An infinite triangular sheet of As, with a cell of 3.6 bohr and model ions

The sheet has two axes of 3.6 bohr at 120°, and each cell holds As at (0, 0, 0), given as two fractions of those axes and a height z in bohr. The atoms are clamped model ions, with Z = 5, r_c = 0.9 for As. They repel as point charges, and attract an electron by −Z[erf(2r/r_c + 2) + erf(2r/r_c − 2)]/2r. Electrons, N = 5 per cell, move in all of three-dimensional space with kinetic energy p²/2 and repulsion 1/r (atomic units). Bound the ground-state energy per cell, e, in the limit of large periodic supercells. Then do the same for a second geometry (triangular sheet), with N = 5. That sheet has two axes of 6.6 bohr at 120°, and each cell holds As at (0, 0, 0), given as two fractions of those axes and a height z in bohr.

Bounds are rounded outwards (lower ones down, upper ones up). Gaps, percentages and bounds on energy differences come from the printed numbers.

From below. Replace the repulsion by erf(r/s)/r with s = 1.3, which is smaller and has a positive Fourier transform. Its energy then lies above its tangent at any reference charge (Onsager). Neutralize each ion by Gaussian clouds ∝ exp(−r²/w²), with the charges 5 (w = 1.9). The electrons become independent, and a cloud of charge q adds q erf(r/√(w² + s²))/r to its ion's potential, which makes it short-ranged:

r | 0.4 | 0.8 | 2 | 4
As | 1.7 | 0.0014 | −0.55 | −0.018

The constants per cell are −N/(s√π) = −2.170 for the electrons' self-energy, −4.725 for the clouds', and 1.880 from the leftover repulsions Σqq′ erfc(d/√(w² + w′² + s²))/d between sites at distance d. They come from these pairs, at unrounded d:

pair | d | number per cell | energy
As–As | 3.600 | 3 | 1.835
As–As | 6.235 | 3 | 0.038
As–As | 7.200 | 3 | 0.007
others | – | – | 0.0001

Neumann walls can only lower the levels, so cut space at a centred slab of thickness 10. Outside it the potential exceeds −0.0034, so nothing there lies below the Fermi level, −0.0612. Each screened ion's potential is negative from the walls on, so adding its mirror images lowers the potential inside and makes it periodic. Those bands are certified with 257 cosine and plane waves, where a Schur complement for the others costs 0.0064, and on 324 k-points, where concavity in k costs 0.010. With both allowances they sum to at least −2.426, and the occupied ones, with all but the farthest waves' part of that complement, are:

band | parity | near k = 0 | sampled range | electrons | energy
1 | even in z | −1.066 | −1.066 to −0.478 | 2 | −1.608
2 | even in z | −0.044 | −0.481 to 0.064 | 1.33 | −0.412
3 | odd in z | −0.455 | −0.455 to 0.198 | 1.44 | −0.365
4 | even in z | 0.345 | −0.199 to 0.405 | 0.23 | −0.029
The energies total −2.414. Concavity, the farthest waves and rounding take off another 0.012.

From above. Take Bloch orbitals that vanish on the walls (238 waves, periodic parts frozen around each of 100 k-points). Confining the electric field to the slab can only raise its energy (Thomson), which bounds the electrostatics by an Ewald sum over mirror images, whose cores only repel. The freezing damps exchange at separation r by no more than a factor 1 − (r/17)², and what lies beyond is negative and dropped.

trial state | kinetic | ions and Hartree ≤ | exchange ≤ | e ≤ | time
unpolarized | 3.123 | −7.105 | −1.656 | −5.63 | 11 s

The lower bound depends on the clouds as follows, each with its own s. The sums list the three constants in the order above, and gaps are relative to the trial state's exchange energy.

clouds | s | constants + bands | e ≥ | gap to −5.63, over 1.656 | time
points (w = 0) | 2.1 | −1.343 − 6.717 + 0.320 − 1.296 | −9.04 | 206% | 0.7 s
5 (w = 1.9) | 1.3 | −2.170 − 4.725 + 1.880 − 2.426 | −7.45 | 110% | 0.5 s

At fixed clouds, s trades two losses, measured here in the best trial state: the dropped repulsion erfc(r/s)/r, mirror images included, and the energy of the density's fluctuations about its mean.

s | dropped repulsion | fluctuations | constants + bands | e ≥
0.59 | 0.142 | 3.24 | −4.781 − 5.127 + 1.356 − 0.850 | −9.41
0.91 | 0.357 | 1.69 | −3.100 − 4.972 + 1.541 − 1.327 | −7.86
1.3 | 0.778 | 0.929 | −2.170 − 4.725 + 1.880 − 2.426 | −7.45
1.6 | 1.22 | 0.641 | −1.763 − 4.510 + 2.227 − 3.615 | −7.67
2 | 1.96 | 0.424 | −1.410 − 4.211 + 2.805 − 5.499 | −8.32

The walls can also be moved in. The spreads are the electrons' uncertified rms z.

slab | potential outside ≥ | e ≥ (Neumann) | spread | e ≤ (Dirichlet) | spread
6 | −0.17 | −7.62 | some at the floor | −5.41 | 1.14
8 | −0.028 | −7.46 | 1.21 | −5.61 | 1.27
10 | −0.0034 | −7.45 | 1.19 | −5.63 | 1.33

So −7.45 ≤ e ≤ −5.63, a gap of 0.364 per electron. Per cell it is 110% of the trial exchange energy and 32% of the upper bound's size. Narrowing the slab to 6 costs 0.17 below and 0.22 above, and there the proved floor outside, which is not sharp, limits the Fermi level. At s = 1.3 the two losses make up 42.7% and 51.0% of the gap, and the band sum's allowances 0.9%, which leaves 5.4% for the rest.

The second sheet. With s = 1.9 and the clouds 2.8 (w = 1.9) + 2.2 (w = 2), the pair terms include 0.060 from 3 As–As at 6.600. In a slab of 10, the floor outside is −0.0097 and the bands fill to −0.131:

band | parity | near k = 0 | sampled range | electrons | energy
1 | even in z | −0.556 | −0.556 to −0.509 | 2 | −1.052
2 | even in z | −0.040 | −0.223 to −0.040 | 1.62 | −0.312
3 | odd in z | −0.175 | −0.175 to −0.111 | 0.9 | −0.137
4 | even in z | −0.040 | −0.167 to −0.040 | 0.48 | −0.069
The energies total −1.570. Concavity, the farthest waves and rounding take off another 0.010.

trial state | kinetic | ions and Hartree ≤ | exchange ≤ | e ≤ | time
unpolarized | 1.893 | −6.683 | −1.163 | −5.95 | 9 s

clouds | s | constants + bands | e ≥ | gap to −5.95, over 1.163 | time
points (w = 0) | 2.7 | −1.045 − 5.224 + 0.006 − 1.538 | −7.81 | 160% | 0.9 s
5 (w = 2) | 1.9 | −1.485 − 4.140 + 0.070 − 1.672 | −7.23 | 110% | 1 s
2.8 (w = 1.9) + 2.2 (w = 2) | 1.9 | −1.485 − 4.221 + 0.060 − 1.580 | −7.23 | 110% | 0.8 s

s | dropped repulsion | fluctuations | constants + bands | e ≥
0.85 | 0.115 | 2.25 | −3.319 − 4.902 + 0.014 − 0.412 | −8.62
1.3 | 0.267 | 1.20 | −2.170 − 4.638 + 0.025 − 0.737 | −7.52
1.9 | 0.558 | 0.648 | −1.485 − 4.221 + 0.060 − 1.580 | −7.23
2.4 | 0.860 | 0.433 | −1.175 − 3.865 + 0.120 − 2.428 | −7.35
2.8 | 1.13 | 0.330 | −1.007 − 3.594 + 0.198 − 3.152 | −7.56

slab | potential outside ≥ | e ≥ (Neumann) | spread | e ≤ (Dirichlet) | spread
6 | −0.21 | −7.48 | 1.52 | −5.72 | 1.05
8 | −0.049 | −7.26 | 1.45 | −5.90 | 1.31
10 | −0.0097 | −7.23 | 1.39 | −5.95 | 1.40

So −7.23 ≤ e ≤ −5.95, a gap of 0.256 per electron. Per atom, the second energy minus the first lies between −1.60 and 1.50, though the upper bounds alone differ by −0.32.